Casimir inequalities for the spin-½ Heisenberg bond-alternating chain

Each cell n ∈ ℤ has spins aₙ and bₙ of length ½ (ħ = 1), and

H = Σₙ [2 aₙ·bₙ + 3 bₙ·aₙ₊₁].

Bound the ground-state energy per cell, e, in exact rationals by adding angular momenta.

Bounds and percentage ranges are rounded outwards (lower ends down, upper ends up). The gap and percentages come from the printed bounds.

Averaged over n, let x = ⟨aₙ·bₙ⟩ and y = ⟨bₙ·aₙ₊₁⟩, so that e = 2x + 3y. A block here is two groups of spins, with one coupling inside each and one between them. The pairs in a group of total length A add up to [A(A + 1) − Σs(s + 1)]/2, and groups of lengths A ≥ B have a scalar product in [−B(A + 1), AB]. A block's lowest level is a linear inequality on the means, and a linear program combines these.

Single bonds give x ≥ −3/4 and y ≥ −3/4, so e ≥ −3/2 − 9/4 = −15/4 = −3.75.

Blocks of three spins:
- b₁·(a₁ + a₂) ≥ −½×(1 + 1), so x + y ≥ −1 (the last optimum had −3/2).
Then e = 2(x + y) + y ≥ −2 − 3/4 = −11/4 = −2.75. An optimal point is x = −1/4, y = −3/4. Such blocks of four, five or six gain nothing in x and y alone.

All two-group blocks of up to six among seven consecutive spins (ordered a₁, b₁, a₂, …), with 9 unknowns, stay at −11/4.

From above, take products of blocks in which two groups at full length are coupled to their least total spin. The projection theorem gives the moments, and a bond between blocks has their product. Periods of 1, 2, 3 and 4 cells were searched.
- Single spins, repeated every cell: point a₁ up and b₁ down. Then x = −1/4 and y = −1/4, so e ≤ −5/4 = −1.25.
- Pairs, repeated every cell: couple b₁ with a₂ to a singlet, so that ⟨b₁·a₂⟩ = −3/4. Then x = 0 and y = −3/4, so e ≤ −9/4 = −2.25.
- Up to five spins: nothing lower was found.

Numerically, weighted clusters of 13 spins certify e ≥ −2.40294 (0.6 s for the best cluster tried), and a matrix-product state of bond dimension 32 certifies e ≤ −2.40212 (0.3 s). The gap between the rational bounds −11/4 and −9/4 is 0.500, about 21% of |e| ≈ 2.40212. By the numerical bounds, the rational lower bound's own error is 69 to 70% of that gap.

The matrix-product state has x = −0.171 and y = −0.687 (uncertified). Its excess over −11/4 is the sum of each inequality's slack times its multiplier:

inequality | slack | multiplier | product
x + y ≥ −1 | 0.142 | 2 | 0.284
y ≥ −3/4 | 0.063 | 1 | 0.063

These products, from the rounded means, add up to 0.347.

With coupling J on the y bonds, e = 2x + Jy. The inequalities above give:

J | optimal x, y | e ≥
0 to 2 | −3/4, −1/4 | −3/2 − (1/4)J
2 to 8 | −1/4, −3/4 | −1/2 − (3/4)J